Sturmian bounds for H₉⁸⁺ as a piece of the square lattice

Nuclei 1–9, each of charge 1, are fixed in the xy plane at (0,1), (0,2), (1,0), (1,1), (1,2), (1,3), (2,2), (2,3) and (3,2). An electron in ℝ³, at distances r₁, …, r₉ from them, has H = −½Δ − 1/r₁ − … − 1/r₉ in atomic units. We enclose its ground energy E.

Bounds are rounded outwards (lower ones down, upper ones up), and the ratios Mv/v up for E's lower bound and down for its upper one. Gaps and percentages of −E come from the printed bounds.

The point group C₂v makes the sites within {1,8}, {2,6}, {3,9} and {4,7} equivalent. The table gives the distances Rᵢⱼ, the potential of the other charges Zⱼ, and ⟨H⟩ (rounded up) in each nucleus's own 1s orbital. Distances, overlaps and matrices are shown rounded, but used unrounded.
site | to 1,8 | to 2,6 | to 3,9 | to 4,7 | to 5 | Σ Zⱼ/Rᵢⱼ | 1s energy
1 | 2.83 | 1, 2.24 | 1.41, 3.16 | 1, 2.24 | 1.41 | 4.98 | −4.69
2 | 1, 2.24 | 1.41 | 2.24, 3 | 1.41, 2 | 1 | 5.14 | −4.83
3 | 1.41, 3.16 | 2.24, 3 | 2.83 | 1, 2.24 | 2 | 4.10 | −4.16
4 | 1, 2.24 | 1.41, 2 | 1, 2.24 | 1.41 | 1 | 5.81 | −5.23
5 | 1.41 (×2) | 1 (×2) | 2 (×2) | 1 (×2) | – | 6.41 | −5.57
Site 5 gives E ≤ −5.57, and merging all 9 units of charge gives E ≥ −40.5.

In the inner product of −½Δ + k²/2, k/rᵢ = Σₙ Pᵢₙ/n, where Pᵢₙ projects on the n² Sturmians of shell n about site i (hydrogen orbitals, all with exponent k). So H ≥ −k²/2 exactly when K = Σ ZᵢPᵢₙ/n is at most k (Birman–Schwinger). Past shell N, replacing 1/n by 1/(N+1) raises K and gives a lower bound on E, while replacing it by 0 gives an upper bound. As Σₙ Pᵢₙ = 1, either leaves a finite matrix.

For N = 1, K ≤ 4.5 + ½Σ ZᵢPᵢ₁, and that sum's nonzero eigenvalues are those of Mᵢⱼ = S(Rᵢⱼ)Zⱼ, with the overlap S(R) = (1+kR)e^(−kR). For a positive v, the top one lies between the least and greatest (Mv)ᵢ/vᵢ (Collatz–Wielandt). At k = 5.1, S(1) = 0.037, S(1.41) = 0.0061 and the rest are under 0.0005. Here are M, with its columns summed over equivalent sites, and a v:
M | 1,8 | 2,6 | 3,9 | 4,7 | 5 | v | Mv/v
1 | 1.000 | 0.037 | 0.006 | 0.037 | 0.006 | 1 | 1.087
2 | 0.037 | 1.006 | <0.001 | 0.006 | 0.037 | 1 | 1.088
3 | 0.006 | <0.001 | 1.000 | 0.037 | <0.001 | 1 | 1.044
4 | 0.037 | 0.006 | 0.037 | 1.006 | 0.037 | 1 | 1.125
5 | 0.012 | 0.074 | 0.001 | 0.074 | 1 | 1 | 1.162
So K ≤ 4.5 + 1.162/2 ≤ 5.1, and E ≥ −13.005.
For the upper bound, K ≥ Σ ZᵢPᵢ₁. At k = 2.25, S(1) = 0.343, S(1.41) = 0.174, S(2) = 0.061, S(2.24) = 0.039, S(2.83) = 0.013, S(3) = 0.0091 and S(3.16) = 0.0066. Here are M, with its columns summed over equivalent sites, and a v:
M | 1,8 | 2,6 | 3,9 | 4,7 | 5 | v | Mv/v
1 | 1.013 | 0.382 | 0.180 | 0.382 | 0.174 | 6 | 2.376
2 | 0.382 | 1.174 | 0.048 | 0.235 | 0.343 | 7 | 2.286
3 | 0.180 | 0.048 | 1.013 | 0.382 | 0.061 | 4 | 2.284
4 | 0.382 | 0.235 | 0.382 | 1.174 | 0.343 | 8 | 2.284
5 | 0.347 | 0.685 | 0.122 | 0.685 | 1 | 10 | 2.284
So K reaches 2.284 ≥ 2.25, and E ≤ −2.53125.

More shells, with k tuned, give these bounds in interval arithmetic. Only functions invariant under C₂v are needed, as the ground state is positive.
N | functions | tail 9/(N+1) | lower | upper | gap/(−E) | time
1 | 5 | 9/2 | −12.8 | −2.5 | 157% | 30 ms
2 | 19 | 3 | −7.95 | −4.10 | 59% | 20 ms
3 | 47 | 9/4 | −6.93 | −5.29 | 25% | 30 ms
4 | 93 | 9/5 | −6.68 | −6.03 | 9.9% | 30 ms
6 | 258 | 9/7 | −6.593 | −6.512 | 1.2% | 70 ms
8 | 550 | 1 | −6.583 | −6.560 | 0.35% | 0.3 s
12 | 1659 | 9/13 | −6.5775 | −6.5714 | 0.093% | 4.8 s
From N = 8 to 12 the gap falls like N^−3.3. The upper bound passes site 5's −5.57 by N = 4. An uncertified Ritz calculation in 423 Gaussians gives −6.5752.

A cut only misprices the weight beyond it. Here, uncertified, are the N = 12 trial state's weights ⟨Pᵢₙ⟩ in percent, the Gaussians' ⟨1/rᵢ⟩ = −∂E/∂Zᵢ, and the same derivative of the N = 2 lower bound.
site | n=1 | 2 | 3 | 4 | 5 | 6 | n>6 | ⟨1/rᵢ⟩ | at N=2
1 | 5.4 | 17.4 | 29.3 | 25.8 | 13.8 | 5.3 | 3.0 | 0.754 | 1.28
2 | 9.1 | 25.6 | 35.1 | 21.4 | 5.9 | 1.4 | 1.5 | 0.891 | 1.36
3 | 0.9 | 5.4 | 16.9 | 28.0 | 26.2 | 14.4 | 8.2 | 0.548 | 1.08
4 | 17.1 | 31.2 | 31.4 | 15.2 | 3.5 | 0.7 | 0.9 | 1.05 | 1.47
5 | 41.6 | 39.8 | 15.3 | 2.2 | 0.7 | 0.1 | 0.3 | 1.48 | 1.91
So ⟨−½Δ⟩ ≈ −6.575 + 2×0.754 + 2×0.891 + 2×0.548 + 2×1.05 + 1.48 ≈ 1.4. Cutting only some sites from 8 shells to 2 drops the lower bound from −6.583 to −7.081 for {3,9} (7.6% of −E), −6.846 for {1,8} (4.0%), −6.748 for {2,6} (2.5%), −6.688 for {4,7} (1.6%) and −6.593 for {5} (0.15%).

Taking one nucleus away, with the others fixed, releases its repulsion less the rise in E:
removed | N | new E | repulsion lost | net energy released
1 | 8 | [−5.918, −5.898] | [4.9784, 4.9785] | [4.298, 4.326]
2 | 8 | [−5.796, −5.776] | [5.1419, 5.1420] | [4.340, 4.367]
3 | 8 | [−6.064, −6.047] | [4.1046, 4.1047] | [3.574, 3.598]
4 | 8 | [−5.693, −5.671] | [5.8086, 5.8087] | [4.902, 4.931]
5 | 10 | [−5.3061, −5.2961] | [6.4142, 6.4143] | [5.132, 5.149]
Losing nucleus 5 provably releases most among these.